Sharing the kinetic energy among the terms of the potential −0.25/r^(3/2) + r⁴ in two dimensions

In the continuum in two dimensions, H = −∇² + V(r) (ħ = 1, mass ½), with V(r) = −0.25/r^(3/2) + r⁴. Bound the lowest level E for |m| = 1, |m| = 2 and |m| = 4 by splitting H into two one-term problems. Errors, in brackets, are relative to the kinetic energy.

Bounds are rounded outwards (lower ones down, upper ones up), and the scaled levels ε are rounded down. Errors come from the printed numbers.

Give each term a share x of T = −∇². The lowest level of a sum is at least the sum of the lowest levels, which by scaling are 0.00390625ε/x³ for −0.25/r^(3/2) and x^(2/3) ε for r⁴. Each ε is the level for coefficients of unit size. It depends on λ, where the centrifugal term is (λ² − ¼)/r². Validated node counts bound ε from below. The best shares make ⟨T⟩ equal in the pieces' own ground states. Next, λ²/r² can have its own shares y, so that a piece's kinetic part is proportional to x(−d²/dr² − 1/(4r²)) + yλ²/r², and its own λ is λ√(y/x). The best y make the pieces agree on ⟨1/r²⟩ too. Moments are uncertified, as is a piece's slack, which is its energy in the true state minus its lowest level. Errors are measured from the middle of the true level's interval.

For |m| = 1, λ = 1, and the true level has 5.05453 < E < 5.05454, ⟨T⟩ ≈ 3.69 and ⟨1/r²⟩ ≈ 1.75. With ε = −0.0178006 and 5.39422, equal shares give −0.001 + 3.398, or E ≥ 3.39 (45%), and ⟨T⟩ ≈ 0.00334 and 4.53. Shares 0.0866 and 0.9134 give −0.1071 + 5.0781, or E ≥ 4.971 (2.3%), with ⟨T⟩ ≈ 3.71 and 3.71, and ⟨1/r²⟩ ≈ 2.77 and 1.71. With both kinds of share:
term | x | y | own λ | ε | level | ⟨1/r²⟩ | share of slack
−0.25/r^(3/2) | 0.014 | 0.135 | 3.1053 | −0.0000619595 | −0.08820 | 1.76 | 97%
r⁴ | 0.986 | 0.865 | 0.93663 | 5.18517 | 5.13666 | 1.76 | 3%
This sums to E ≥ 5.0484 (0.17%), so y removes 93% of the error. The radial function r exp(−½(r/b)²) has ⟨H⟩ ≈ 2/b² − 0.226601/b^(3/2) + 6b⁴. At b = 0.733 that is 3.7224 − 0.3611 + 1.7321, so E ≤ 5.094 (1.1%). The radial function r exp(−½(r/b)^2.3) has ⟨H⟩ ≈ 2.56709/b² − 0.260938/b^(3/2) + 3.53996b⁴. At b = 0.834 that is 3.69070 − 0.34260 + 1.71263, so E ≤ 5.0608 (0.17%).

For |m| = 2, λ = 2, and the true level has 8.69920 < E < 8.69921, ⟨T⟩ ≈ 6.01 and ⟨1/r²⟩ ≈ 0.950. With ε = −0.000628446 and 8.92808, equal shares give −0.00002 + 5.624, or E ≥ 5.62 (51%), and ⟨T⟩ ≈ 0.000118 and 7.50. Shares 0.0333 and 0.9667 give −0.0665 + 8.7288, or E ≥ 8.662 (0.62%), with ⟨T⟩ ≈ 5.99 and 6.02, and ⟨1/r²⟩ ≈ 1.28 and 0.945. With both kinds of share:
term | x | y | own λ | ε | level | ⟨1/r²⟩
−0.25/r^(3/2) | 0.0039 | 0.0434 | 6.6718 | −0.000000878517 | −0.057852 | 0.950
r⁴ | 0.9961 | 0.9566 | 1.9599 | 8.77869 | 8.755851 | 0.951
This sums to E ≥ 8.6979 (0.022%), so y removes 96% of the error. The radial function r² exp(−½(r/b)^2.4) has ⟨H⟩ ≈ 4.34619/b² − 0.179308/b^(3/2) + 5.58627b⁴. At b = 0.85 that is 6.01549 − 0.22881 + 2.91607, so E ≤ 8.7028 (0.060%).

For |m| = 4, λ = 4, and the true level has 16.921557 < E < 16.921558, ⟨T⟩ ≈ 11.4 and ⟨1/r²⟩ ≈ 0.550. With ε = −0.0000155487 and 17.0776, equal shares give −5×10⁻⁷ + 10.76, or E ≥ 10.7 (55%), and ⟨T⟩ ≈ 2.92×10⁻⁶ and 14.3. Shares 0.0112 and 0.9888 give −0.0432 + 16.9498, or E ≥ 16.906 (0.14%), with ⟨T⟩ ≈ 11.6 and 11.4, and ⟨1/r²⟩ ≈ 0.666 and 0.549. With both kinds of share:
term | x | y | own λ | ε | level | ⟨1/r²⟩
−0.25/r^(3/2) | 0.0011 | 0.013 | 13.751 | −0.0000000134005 | −0.039328 | 0.553
r⁴ | 0.9989 | 0.987 | 3.9761 | 16.9731 | 16.960651 | 0.550
This sums to E ≥ 16.92132 (0.0021%), so y removes 98% of the error. The radial function r⁴ exp(−½(r/b)^2.4) has ⟨H⟩ ≈ 7.781485/b² − 0.117178/b^(3/2) + 12.19089b⁴. At b = 0.825 that is 11.43285 − 0.15637 + 5.64743, so E ≤ 16.9240 (0.021%).